Band bottom of a hexagonal array of quantum dots with space group P31m

A particle in the infinite continuum has H = −∇²/(4π²) + V. The cell is spanned by two unit vectors 120° apart and a perpendicular one of length 1. With centres in fractional coordinates, V = −3 in balls of radius 0.2 centred at (1/3, 2/3, 1/2) and (2/3, 1/3, 1/2); V = −3 in balls of radius 0.15 centred at (0, 2/3, 0.8), (1/3, 1/3, 0.8) and (2/3, 0, 0.8); and V = 0 elsewhere. Bound its least energy E₀.

Bounds are rounded outwards (lower ones down, upper ones up), and each term in a sum's upper bound is rounded up. Percentage widths come from the printed numbers.

The balls fill f = 2×(4π/3)×0.2³/(√3/2) ≈ 0.07739 and 3×(4π/3)×0.15³/(√3/2) ≈ 0.04897 of the cell. So ⟨V⟩ ≈ −0.3791, its variance is σ² ≈ 0.9935, and −3 ≤ E₀ ≤ −0.379. Wave vectors are listed in the reciprocal basis, so exp(2πi G·r) is periodic for integers G = (h, j, l), and |G|² = (4/3)[h² + hj + j² + 0.75l²]. The ground state is periodic, and every wave but the constant has kinetic energy t = |G|² ≥ 1. Temple's bound fails, since 1 − 3 doesn't exceed ⟨V⟩. Capping all those t at 1 lowers H to 1 + V minus the projector on the constant. So E is a lower bound if 1 + V − E is positive, with harmonic mean at least 1. At E = −2.175 that mean is 1/(0.07739/0.175 + 0.04897/0.175 + 0.87364/3.175) ≈ 1.0028.

The Fourier coefficients are V(G) = Σ V f F S, where F = 3(sin x − x cos x)/x³ at x = 2π|G| × radius, and S is the mean of exp(−2πi G·r) over the centres. Let w sum |V(G)|² over a set of equivalent G, so that by Parseval the w total σ². Off the constant, H ≥ t − 3, so by the Schur complement any E below −2 with Σ w/(t − 3 − E) ≤ ⟨V⟩ − E is a lower bound. Try E = −2.062, with F and w calculated from unrounded values:

G | count | t | x | F | S | w | w/(t − 0.938) ≤
(0, 0, 1) | 2 | 1 | 1.26, 0.94 | 0.851, 0.914 | −1, 0.309 + 0.951i | 0.08130 | 1.3113
(1, 0, 0) | 6 | 4/3 | 1.45, 1.09 | 0.805, 0.886 | −0.5, 0 | 0.05235 | 0.1325
(1, 0, 1) | 12 | 7/3 | 1.92, 1.44 | 0.677, 0.808 | 0.5, 0 | 0.07408 | 0.0531
(1, 1, 0) | 6 | 4 | 2.51, 1.88 | 0.495, 0.687 | 1, −0.5 + 0.866i | 0.07082 | 0.0232
(0, 0, 2) | 2 | 4 | 2.51, 1.88 | 0.495, 0.687 | 1, −0.809 + 0.588i | 0.00926 | 0.0031
(2, −1, 1) | 6 | 5 | 2.81, 2.11 | 0.403, 0.621 | −1, 0.669 − 0.743i | 0.0339 | 0.0084
(1, 1, 1) | 6 | 5 | 2.81, 2.11 | 0.403, 0.621 | −1, −0.978 − 0.208i | 0.2027 | 0.0500
(2, 0, 0) | 6 | 16/3 | 2.90, 2.18 | 0.375, 0.600 | −0.5, 0 | 0.0114 | 0.0026
(1, 0, 2) | 12 | 16/3 | 2.90, 2.18 | 0.375, 0.600 | −0.5, 0 | 0.0228 | 0.0052

The remaining 0.435, or 44% of σ², has t ≥ 19/3 and adds at most 0.0807. The total, 1.6701, is under ⟨V⟩ − E ≥ 1.6829, so E₀ ≥ −2.062, which beats −2.175.

Now keep all waves below t = Λ, and write [g] for a function's matrix in them. Schur's bound subtracts ([V²] − [V]²)/(Λ − 3 − E) from [V]. Capping the kinetic energy at Λ replaces [V] by [1/(Λ + V − E)]⁻¹ − Λ + E, since a positive g is at least [1/g]⁻¹. Either way, E is a lower bound if t plus that matrix has no eigenvalue below E.

waves | Λ | Ritz (upper) | Schur | capped | width/(⟨V⟩ − E₀) | time
1 | 1 | −0.37 | −2.48 | −2.18 | 422% | 6 ms
21 | 4 | −0.56 | −1.29 | −1.07 | 119% | 8 ms
59 | 19/3 | −0.73 | −0.99 | −0.92 | 44% | 17 ms
145 | 12 | −0.793 | −0.853 | −0.845 | 12% | 87 ms
405 | 25 | −0.803 | −0.823 | −0.822 | 4.4% | 1.0 s
1057 | 44 | −0.8079 | −0.8152 | −0.8150 | 1.7% | 16 s

So −0.8150 ≤ E₀ ≤ −0.8079. The table's percentages take ⟨V⟩ − E₀ as 0.4288. From 145 waves on, the width falls about as Λ^−1.5. The Ritz state has kinetic energy 0.60, and 41% and 6.3% of its weight in the two sets of balls, which fill 7.7% and 4.9%.

Second-order perturbation theory has Σw/t ≈ 0.0813 + 0.0393 + 0.0317 + 0.0177 + 0.0023 + 0.0068 + 0.0405 + 0.0021 + 0.0043, plus at most 0.0687. Its energy, in [−0.674, −0.605], is provably too high.

At other strengths:

V scaled by | ⟨V⟩ | capped, one wave | E₀ from 405 waves
−1 | 0.379 | 0.097 | [0.2194, 0.2234]
0.25 | −0.095 | −0.208 | [−0.1134, −0.1127]
1 | −0.379 | −2.175 | [−0.822, −0.803]
4 | −1.516 | −11.137 | [−8.09, −7.90]